Testing second-order perturbation theory for a quadratic-plus-quartic potential in three dimensions

(a) A particle in three dimensions has H = −∇² + V with V = r⁴/5 + 9r²/10 (ħ²/2m = 1). E₀ is its lowest energy. Let C be the energy through second order in P = r⁴/5 − r²/10. First order is too high and the second-order term is negative, which suggests E₀ ≥ C. Prove or refute this.
(b) E₀ is its lowest energy with angular momentum ℓ = 1. The rest is as in (a).

Bounds are rounded outwards (lower ones down, upper ones up), and in the proof C is rounded towards E₀. Gaps and percentages come from the rounded numbers as printed.

(a) The ground state has no node, so work among radial states. Here ∇²ψ = ψ″ + 2ψ′/r, with weight r².

Without P the state is φ = e^(−r²/2), at energy 3. Averaging over the normalized φ², ⟨rⁿ⁺²⟩/⟨rⁿ⟩ = (n + 3)/2, so ⟨r²⟩ = 3/2, ⟨r⁴⟩ = 15/4, ⟨r⁶⟩ = 105/8 and ⟨r⁸⟩ = 945/16. Then the first order is ⟨r⁴/5 − r²/10⟩ = 3/4 − 3/20 = 3/5. The correction gφ solves −∇²g + 2rg′ = −r⁴/5 + r²/10 + 3/5, and matching powers gives g = −r⁴/40 − r²/10. The second order is
  ⟨g(P − 3/5)⟩ = ⟨−r⁸/200 − 7r⁶/400 + r⁴/40 + 3r²/50⟩ = −189/640 − 147/640 + 3/32 + 9/100 = −273/800
so C = 3 + 3/5 − 273/800 = 2607/800 < 3.2588.

For real W(r), integrating ‖ψ′ + Wψ‖² by parts gives H = A†A + U, with A = d/dr + W and U = V + div W − W², where div W = W′ + 2W/r (it is enough to treat ψ that vanish near r = 0). As A†A ≥ 0, E₀ ≥ inf U, and a number lies under U if the difference can be written with no negative term. With W = br² + ar, U = (1/5 − b²)r⁴ − 2abr³ + (9/10 − a²)r² + 4br + 3a, and inf U is largest near a = 1.11 and b = 0.102. For W = 3r²/32 + 9r/8,
  div W = 3r/8 + 27/8 and W² = 9r⁴/1024 + 27r³/128 + 81r²/64
  U = 979r⁴/5120 − 27r³/128 − 117r²/320 + 3r/8 + 27/8
  U − 33/10 = (r − 4/3)²(979r²/5120 + 287r/960 + 37/1440) + (19/288)(r − 2/3)² ≥ 0
so E₀ ≥ 33/10 = 3.3. That exceeds C, so the claim is true here.

Upper bound. The mean energy of any trial state is at least E₀. The state ψ = e^(−ar²/2) has ⟨rⁿ⁺²⟩/⟨rⁿ⟩ = (n + 3)/(2a), and kinetic energy 3a/2. So ⟨H⟩ = 3a/2 + 3/(4a²) + 27/(20a), which has a minimum near a = 1.29, and a = 4/3 gives E₀ ≤ 2 + 27/64 + 81/80 = 1099/320 < 3.4344.

A more flexible state does better. Take ψ = (1 + 3r²/8)φ with φ = e^(−7r²/8), so that ψ′/φ = −21r³/32 − r. Averaging over the normalized φ², ⟨rⁿ⁺²⟩/⟨rⁿ⟩ = 2(n + 3)/7, so ⟨r²⟩ = 6/7, ⟨r⁴⟩ = 60/49, ⟨r⁶⟩ = 120/49 and ⟨r⁸⟩ = 2160/343. Then
  norm = ⟨9r⁴/64 + 3r²/4 + 1⟩ = 135/784 + 9/14 + 1 = 1423/784
  kinetic = ⟨441r⁶/1024 + 21r⁴/16 + r²⟩ = 135/128 + 45/28 + 6/7 = 3153/896
  potential = ⟨9r⁸/320 + 177r⁶/640 + 7r⁴/8 + 9r²/10⟩ = 243/1372 + 531/784 + 15/14 + 27/35 = 74013/27440
and E₀ ≤ (3153/896 + 74013/27440)/(1423/784) < 3.4249.

So 3.3000 ≤ E₀ ≤ 3.4249, a gap of 3.6% of the zero-point energy. Numerically (uncertified) E₀ ≈ 3.42351. On the same scale the lower bound misses it by 3.6%, and the upper bounds 3.4344 and 3.4249 by 0.32% and 0.041%. C = 3.25875 lies below the numerical E₀ by 4.8% of that scale.

(b) Writing ψ = rYf(r), with Y a spherical harmonic, makes f a radial function in 5 dimensions, with ∇²f = f″ + 4f′/r and weight r⁴.

Without P the state is φ = e^(−r²/2), at energy 5. Averaging over the normalized φ², ⟨rⁿ⁺²⟩/⟨rⁿ⟩ = (n + 5)/2, so ⟨r²⟩ = 5/2, ⟨r⁴⟩ = 35/4, ⟨r⁶⟩ = 315/8 and ⟨r⁸⟩ = 3465/16. Then the first order is ⟨r⁴/5 − r²/10⟩ = 7/4 − 1/4 = 3/2. The correction gφ solves −∇²g + 2rg′ = −r⁴/5 + r²/10 + 3/2, and matching powers gives g = −r⁴/40 − 3r²/20. The second order is
  ⟨g(P − 3/2)⟩ = ⟨−r⁸/200 − 11r⁶/400 + 21r⁴/400 + 9r²/40⟩ = −693/640 − 693/640 + 147/320 + 9/16 = −183/160
so C = 5 + 3/2 − 183/160 = 857/160 < 5.3563.

For real W(r), integrating ‖f′ + Wf‖² by parts gives H = A†A + U, with A = d/dr + W and U = V + div W − W², where div W = W′ + 4W/r (it is enough to treat f that vanish near r = 0). With W = ar, U = r⁴/5 + (9/10 − a²)r² + 5a, and inf U is largest near a = 1.29. For W = 4r/3,
  div W = 20/3 and W² = 16r²/9
  U = r⁴/5 − 79r²/90 + 20/3
  U − 17/3 = r⁴/5 − 79r²/90 + 1 = (1/5)(r² − 79/36)² + 239/6480 ≥ 0
so E₀ ≥ 17/3 > 5.6666. That exceeds C, so the claim is true here.

Upper bound. The state f = e^(−ar²/2) has ⟨rⁿ⁺²⟩/⟨rⁿ⟩ = (n + 5)/(2a), and kinetic energy 5a/2. So ⟨H⟩ = 5a/2 + 7/(4a²) + 9/(4a), which has a minimum near a = 1.38, and a = 4/3 gives E₀ ≤ 10/3 + 63/64 + 27/16 = 1153/192 < 6.0053.

A more flexible state does better. Take f = (1 + r²/3)φ with φ = e^(−7r²/8), so that f′/φ = −7r³/12 − 13r/12. Averaging over the normalized φ², ⟨rⁿ⁺²⟩/⟨rⁿ⟩ = 2(n + 5)/7, so ⟨r²⟩ = 10/7, ⟨r⁴⟩ = 20/7, ⟨r⁶⟩ = 360/49 and ⟨r⁸⟩ = 7920/343. Then
  norm = ⟨r⁴/9 + 2r²/3 + 1⟩ = 20/63 + 20/21 + 1 = 143/63
  kinetic = ⟨49r⁶/144 + 91r⁴/72 + 169r²/144⟩ = 5/2 + 65/18 + 845/504 = 3925/504
  potential = ⟨r⁸/45 + 7r⁶/30 + 4r⁴/5 + 9r²/10⟩ = 176/343 + 12/7 + 16/7 + 9/7 = 1989/343
and E₀ ≤ (3925/504 + 1989/343)/(143/63) = 30503/5096 < 5.9857.

So 5.6666 ≤ E₀ ≤ 5.9857, a gap of 5.3% of the height above the bottom of the well. Numerically (uncertified) E₀ ≈ 5.98482. On the same scale the lower bound misses it by 5.3%, and the upper bounds 6.0053 and 5.9857 by 0.34% and 0.015%. C = 5.35625 lies below the numerical E₀ by 11% of that scale.